Umbrella motion of fluorophosphine

Let x measure the pyramidal distortion at P in fluorophosphine (SMILES FP), as mass-weighted distance from planarity along a relaxed path, in units of 1.5 √u Å. In cm⁻¹, on the whole line,

H = −7.49 d²/dx² + V, V = −36830x² + 18530x⁴.

V was fitted to CCSD(T)/def2-TZVPP energies for |x| ≤ 1.2 (rms error 800 cm⁻¹); the rounded numbers define H. Bound the lowest even and odd levels, E₀ and E₁, and their difference δ. All claims are about this model, not about experiment.

Bounds, including derived ones and any figure marked "at most", are rounded outwards (lower ones down, upper ones up). Ratios and the percentage come from the printed numbers.

V has minima of −18300.7 at x = ±0.997, with harmonic quantum 1486. A tangent to V as a function of x² is an oscillator that lies under it:

V ≈ −18302.6 + 1.8957x² + 18530(x² − 0.993845)².

Dropping the last term gives E₀ ≥ −18299, from −18302.6 + √(7.49·1.8957). That falls short of the best upper bound below by 99.8% of the zero-point energy, 738.9. The tangent at x² = 0.99425 gives E₁ ≥ −18284, from −18317.5 + 3√(7.49·16.905).

Bazley and Fox keep part of what was dropped: R² ≥ RPR for any projector P. For that take

V = −31315.7 + 11348x² + 18530(x² − 1.3)².

Its oscillator has states |n⟩ at −31315.7 + 291.542(2n + 1), and R = x² − 1.3 has ⟨n|R|n⟩ = 0.01285(2n + 1) − 1.3 and ⟨n + 2|R|n⟩ = 0.01285√((n + 1)(n + 2)). The rest of V is 18530R². With P on the first N states of a given parity, only finitely many levels move. For N = 1, R|0⟩ = −1.287|0⟩ + 0.01817|2⟩, so the even block is

[−324, −433; −433, −29852],

with lowest eigenvalue at least −29859; the first unmoved even level is −28690. The smaller of the two bounds E₀, and is still below the tangent bound. Upper ends in the table are Ritz values in the same N + 1 states.

The width, and δ, are taken from the bounds on E₀ and E₁ before rounding.

N | E₀ | width of E₀ | δ | time
1 | [−29859, −1957] | 28000 | ≤ 27000 | 10 ms
13 | [−17594, −17554] | 39 | ≤ 35 | 20 ms
26 | [−17561.75211, −17561.75210] | 3.4×10⁻⁶ | ≤ 2.9×10⁻⁶ | 50 ms
39 | [−17561.75211, −17561.75210] | 6.6×10⁻¹⁴ | ≤ 7.0×10⁻¹⁴ | 70 ms
52 | [−17561.75211, −17561.75210] | 4.2×10⁻²¹ | ≤ 5.0×10⁻²¹ | 100 ms
65 | [−17561.75211, −17561.75210] | 1.9×10⁻²⁷ | [9.575×10⁻²⁵, 9.599×10⁻²⁵] | 100 ms
78 | [−17561.75211, −17561.75210] | 3.0×10⁻³³ | [9.58225×10⁻²⁵, 9.58226×10⁻²⁵] | 200 ms

The two brackets separate at N = 65. At N = 13 the lower bound on E₀ is off by at most 33 and the upper one by at most 7.8. The last row also gives E₂ in [−16099.419, −16099.418] and E₃ in [−16099.419, −16099.418]. Since E₀ < V(0) = 0, the ground state of fluorophosphine dips at planarity; the higher eigenvalues of the last row's matrices show that exactly 30 levels lie below the barrier. The splitting is 2.8726×10⁻¹⁴ to 2.8727×10⁻¹⁴ Hz. The semiclassical estimate 1486·exp(−61.512)/√(eπ) = 9.82×10⁻²⁵, with the barrier integral at the harmonic level, is 1.02 times δ.

With the same V and other masses, and R chosen afresh for each:

change | kinetic coefficient | N | E₀ | δ | lower end/9.58225×10⁻²⁵
D for H throughout | 4.19 | 90 | [−17747.3, −17747.2] | [2.0131×10⁻³⁴, 2.0132×10⁻³⁴] | 2.10×10⁻¹⁰
T for H throughout | 3.09 | 102 | [−17825.2, −17825.1] | [9.9307×10⁻⁴¹, 9.9314×10⁻⁴¹] | 1.04×10⁻¹⁶

Gaps and ratios use the printed bounds unless stated. Intermediate decimals and uncertified values are each rounded from full precision. The final bounds are the row N = 78, and the worked block is the row N = 1.